The hyperfine ground state of a donor with 95 nuclei

A spin 1/2, S₁, has H = Σ A S₁·I (model values, MHz) with 1 × ²⁰⁹Bi (I = 9/2, A = 60), 4 × ²⁹Si (I = 1/2, A = 30), 6 × ²⁹Si (I = 1/2, A = 24), 12 × ²⁹Si (I = 1/2, A = 10), 12 × ²⁹Si (I = 1/2, A = 8), 12 × ²⁹Si (I = 1/2, A = 6), 24 × ²⁹Si (I = 1/2, A = 2) and 24 × ²⁹Si (I = 1/2, A = 1). Bound the lowest energy E₀.

Bounds are rounded outwards (lower ones down, upper ones up), term by term in the sums for δ. Errors come from the printed bounds.

E₀ is at least the sum of the minima of H's parts, and for spins a ≤ b a dot product lies between −a(b+1) and ab. Nucleus by nucleus, E₀ ≥ −60×(1/2)×(9/2 + 1) − 4×30×(1/2)×(1/2 + 1) − 6×24×(1/2)×(1/2 + 1) − 12×10×(1/2)×(1/2 + 1) − 12×8×(1/2)×(1/2 + 1) − 12×6×(1/2)×(1/2 + 1) − 24×2×(1/2)×(1/2 + 1) − 24×1×(1/2)×(1/2 + 1) = −633.

Call the groups' total spins S₂ to S₉. A star of bonds has no sign problem, so by Perron–Frobenius the ground state has each at its largest size, K = 9/2 for S₂, 4×1/2 = 2 for S₃, 6×1/2 = 3 for S₄, 12×1/2 = 6 for S₅, 12×1/2 = 6 for S₆, 12×1/2 = 6 for S₇, 24×1/2 = 12 for S₈ and 24×1/2 = 12 for S₉. Lieb–Mattis gives its total spin, S = |9/2 + 2 + 3 + 6 + 6 + 6 + 12 + 12 − 1/2| = 51. The collinear state gives E₀ ≤ −(1/2)×(60×9/2 + 30×2 + 24×3 + 10×6 + 8×6 + 6×6 + 2×12 + 1×12) = −291, and group by group E₀ ≥ −60×(1/2)×(9/2 + 1) − 30×(1/2)×(2 + 1) − 24×(1/2)×(3 + 1) − 10×(1/2)×(6 + 1) − 8×(1/2)×(6 + 1) − 6×(1/2)×(6 + 1) − 2×(1/2)×(12 + 1) − 1×(1/2)×(12 + 1) = −361.5.

Slice the couplings into nested layers, each with one coupling to a sum of spins S(…):
  30 S₁·S₂ ≥ −30×(1/2)×(9/2 + 1) = −82.5
  6 S₁·S(2,3) ≥ −6×(1/2)×(13/2 + 1) = −22.5
  14 S₁·S(2,3,4) ≥ −14×(1/2)×(19/2 + 1) = −73.5
  2 S₁·S(2,3,4,5) ≥ −2×(1/2)×(31/2 + 1) = −16.5
  2 S₁·S(2…6) ≥ −2×(1/2)×(43/2 + 1) = −22.5
  4 S₁·S(2…7) ≥ −4×(1/2)×(55/2 + 1) = −57
  S₁·S(2…8) ≥ −1×(1/2)×(79/2 + 1) = −20.25
  S₁·S(2…9) ≥ −1×(1/2)×(103/2 + 1) = −26.25
So E₀ ≥ −321.

For spin 1/2 and A > 0 the ground state has every group up and the central spin down, mixed with single flip-flops. Its energy is −ΣAK/2 − δ, where the secular equation reads δ = Σ A²K/(2ΣAK + 2δ − A). Here 2ΣAK = 1164 and A²K = 60²×9/2 = 16200, 30²×2 = 1800, 24²×3 = 1728, 10²×6 = 600, 8²×6 = 384, 6²×6 = 216, 2²×12 = 48, 1²×12 = 12. The right side falls with δ, so upper and lower bounds alternate, starting from half the largest A:
  δ ≤ 30 gives δ ≥ 16200/1164 + 1800/1194 + 1728/1200 + 600/1214 + 384/1216 + 216/1218 + 48/1222 + 12/1223 ≥ 13.91 + 1.5 + 1.44 + 0.49 + 0.31 + 0.17 + 0.03 + 0.009 = 17.859
  δ ≥ 17.859 gives δ ≤ 16200/1139.718 + 1800/1169.718 + 1728/1175.718 + 600/1189.718 + 384/1191.718 + 216/1193.718 + 48/1197.718 + 12/1198.718 ≤ 14.22 + 1.54 + 1.47 + 0.51 + 0.33 + 0.19 + 0.05 + 0.02 = 18.33
  δ ≤ 18.33 gives δ ≥ 16200/1140.66 + 1800/1170.66 + 1728/1176.66 + 600/1190.66 + 384/1192.66 + 216/1194.66 + 48/1198.66 + 12/1199.66 ≥ 14.202 + 1.537 + 1.468 + 0.503 + 0.321 + 0.18 + 0.04 + 0.01 = 18.261
  δ ≥ 18.261 gives δ ≤ 16200/1140.522 + 1800/1170.522 + 1728/1176.522 + 600/1190.522 + 384/1192.522 + 216/1194.522 + 48/1198.522 + 12/1199.522 ≤ 14.205 + 1.538 + 1.469 + 0.504 + 0.323 + 0.181 + 0.041 + 0.011 = 18.272
So E₀ ≥ −(1164/4 + 18.272) = −309.272, and E₀ ≤ −309.261.

From above, couple spins of sizes a and b to c (a ⊗ b → c), step by step. In a coupled state Sᵢ acts as gᵢS(X) (projection theorem), with g = 1 at first. Joining X to Y adds the energy G times the product S(X)·S(Y), where G = Σ A gᵢgⱼ over the bonds between them:
  Align S(2,3,4) to 19/2: g = 4/19 for spin 2, 6/19 for spin 3 and 9/19 for spin 9/2.
  Align S(5…9) to 42: g = 1/7 for spin 6 and 2/7 for spin 12.
  S₁ with S(2,3,4), 1/2 ⊗ 19/2 → 9: product (90 − 0.75 − 99.75)/2 = −5.25, G = 60×(9/19) + 30×(4/19) + 24×(6/19) = 804/19, energy −4221/19; g scales by (0.75 − 5.25)/90 = −1/20 and 21/20.
  S(1,2,3,4) with S(5…9), 9 ⊗ 42 → 51: product (2652 − 90 − 1806)/2 = 378, G = 10×(−1/20)×(1/7) + 8×(−1/20)×(1/7) + 6×(−1/20)×(1/7) + 2×(−1/20)×(2/7) + 1×(−1/20)×(2/7) = −3/14, energy −81.
So E₀ ≤ −4221/19 − 81 = −5760/19, with S = 51.

Diagonalizing 9 states certifies −309.2673 ≤ E₀ ≤ −309.2672 MHz. Measured from the upper end, and relative to the 18.2672 that it gains below the collinear state, the errors are 1772% for nuclei, 286% for groups, 64% for layers, 0.026% for δ's lower bound on E₀ and 33% for the coupled state. At total Sᶻ = 51, ⟨Sᶻ⟩ ≈ −0.469 for S₁, 4.476 for S₂, 1.997 for S₃, 2.998 for S₄, 5.999 for S₅, 5.999 for S₆, 6.000 for S₇, 12.000 for S₈ and 12.000 for S₉.